Partition function of an Ising spin glass on a small-world ring

Spins σ = ±1 on sites a to i have H = −ΣJσσ′ over 15 bonds.
J = 1: ah, ai, bc, cd, ce, ch, gh, hi
J = −1: ab, ac, ad, de, df, ef, fg
Bound ln Z at kT = 2.

Bounds are rounded outwards (lower ones down, upper ones up), and the gaps between them come from the printed numbers.

As a trial state, keep only the tree ab, ac, ai, cd, ef, fg, gh, hi. Correlations multiply along it, with t = tanh(1/2) = 0.4621, so the other bonds' J⟨σσ⟩ are: ad via c, t²; ah via i, t²; bc via a, t²; ce via aihgf, −t⁶; ch via ai, −t³; de via caihgf, t⁷; df via caihg, −t⁶. Gibbs–Bogoliubov adds (3t² − t³ − 2t⁶ + t⁷)/T to 9 ln 2 + 8 ln cosh(1/2), so ln Z ≥ 7.462. Retuning the tree's correlations gives 7.597, with ac moving most, to −0.79.

If a random tree contains each bond with probability ρ, then H is the mean of tree models with couplings J/ρ, and convexity bounds ln Z from above. With the two trees
ac, ad, ah, bc, de, ef, gh, hi
ab, ai, bc, cd, ce, ch, df, fg
equally likely, ln Z ≤ 9 ln 2 + 7 ln cosh(1) + ln cosh(1/2) ≤ 9.395. Over all 1,157 spanning trees, ρ is the effective resistance: it runs from about 0.36 on ac to about 0.69 on fg. The unrounded values give 9.387.

Any n sites can hold Σρ ≤ n − 1, and within that limit the best ρ evens out |J|/ρ. The densest part is the whole graph, with Σ|J| = 15 for eight tree bonds. So ln Z ≤ 9 ln 2 + 8 ln cosh(15/16) ≤ 9.335, whatever the signs.

Splitting Z by the relative signs of some spins merges them into one, which feels the sum of their fields. Each line bounds one branch's ln Z with its own best ρ, after any constant ΣJσσ′/T among the merged spins.
a = c: field e + 2h + i; −1/2 + 8 ln 2 + 2 ln cosh(1) + 4 ln cosh(3/4) ≤ 6.946
a = −c: field −2b − 2d − e + i; 1/2 + 8 ln 2 + 4 ln cosh(1) + 3 ln cosh(2/3) ≤ 8.403
a = c = d: field −f + 2h + i; −1/2 + 7 ln 2 + 2 ln cosh(1) + 2 ln cosh(3/4) + ln cosh(1/2) ≤ 5.857
a = c = −d: field 2e + f + 2h + i; −1/2 + 7 ln 2 + 5 ln cosh(1) ≤ 6.521
a = −c = d: field −2b − 2e − f + i; −1/2 + 7 ln 2 + 3 ln cosh(1) + 3 ln cosh(2/3) ≤ 6.276
a = −c = −d: field −2b + f + i; 3/2 + 7 ln 2 + ln cosh(1) + 4 ln cosh(5/8) + ln cosh(1/2) ≤ 7.642
a = c = d = e: field −2f + 2h + i; −1/2 + 6 ln 2 + 4 ln cosh(1) ≤ 5.3941
a = c = d = −e: field 2h + i; −1/2 + 6 ln 2 + 2 ln cosh(1) + 2 ln cosh(1/2) ≤ 4.7667
a = c = −d = e: field 2h + i; 1/2 + 6 ln 2 + 2 ln cosh(1) + 2 ln cosh(1/2) ≤ 5.7667
a = c = −d = −e: field 2f + 2h + i; −3/2 + 6 ln 2 + 4 ln cosh(1) ≤ 4.3941
a = −c = d = e: field −2b − 2f + i; −3/2 + 6 ln 2 + 2 ln cosh(1) + 3 ln cosh(2/3) ≤ 4.1489
a = −c = d = −e: field −2b + i; 1/2 + 6 ln 2 + ln cosh(1) + 4 ln cosh(1/2) ≤ 5.5732
a = −c = −d = e: field −2b + i; 3/2 + 6 ln 2 + ln cosh(1) + 4 ln cosh(1/2) ≤ 6.5732
a = −c = −d = −e: field −2b + 2f + i; 3/2 + 6 ln 2 + 2 ln cosh(1) + 3 ln cosh(2/3) ≤ 7.1489
The table sums Z over these branches and those of further splits, giving each its own retuned tree for the lower bound. The spins are picked greedily for the upper bound, in an untimed search. Gaps are relative to ln Z − 9 ln 2, which by enumeration is 1.690.
spins merged | ln Z ≥ | ln Z ≤ | gap | time
ac | 7.759 | 8.613 | 51% | 0.06 s
acd | 7.817 | 8.201 | 23% | 0.09 s
acde | 7.873 | 8.024 | 8.9% | 0.1 s
acdei | 7.886 | 8.020 | 7.9% | 0.1 s
acdeig | 7.927 | 7.928 | 0.059% | 0.04 s

Of six rings of 3 bonds, ach, cde and def are frustrated; of six rings of 4 bonds, abch, aced, achi and adch are frustrated. Enumeration gives the levels −9 (×10), −7 (×20), −5 (×52), −3 (×76), … and ln Z = 7.928. Bethe's choice ρ = 1 gives 8.040, which the bounds already show to be too high. At other temperatures, without branching, ln Z is bounded as follows.
T | tree ≥ | exact | reweighted ≤
8 | 6.30 | 6.35 | 6.46
4 | 6.54 | 6.69 | 7.09
1 | 11.14 | 11.63 | 15.88
1/2 | 19.59 | 20.34 | 30.70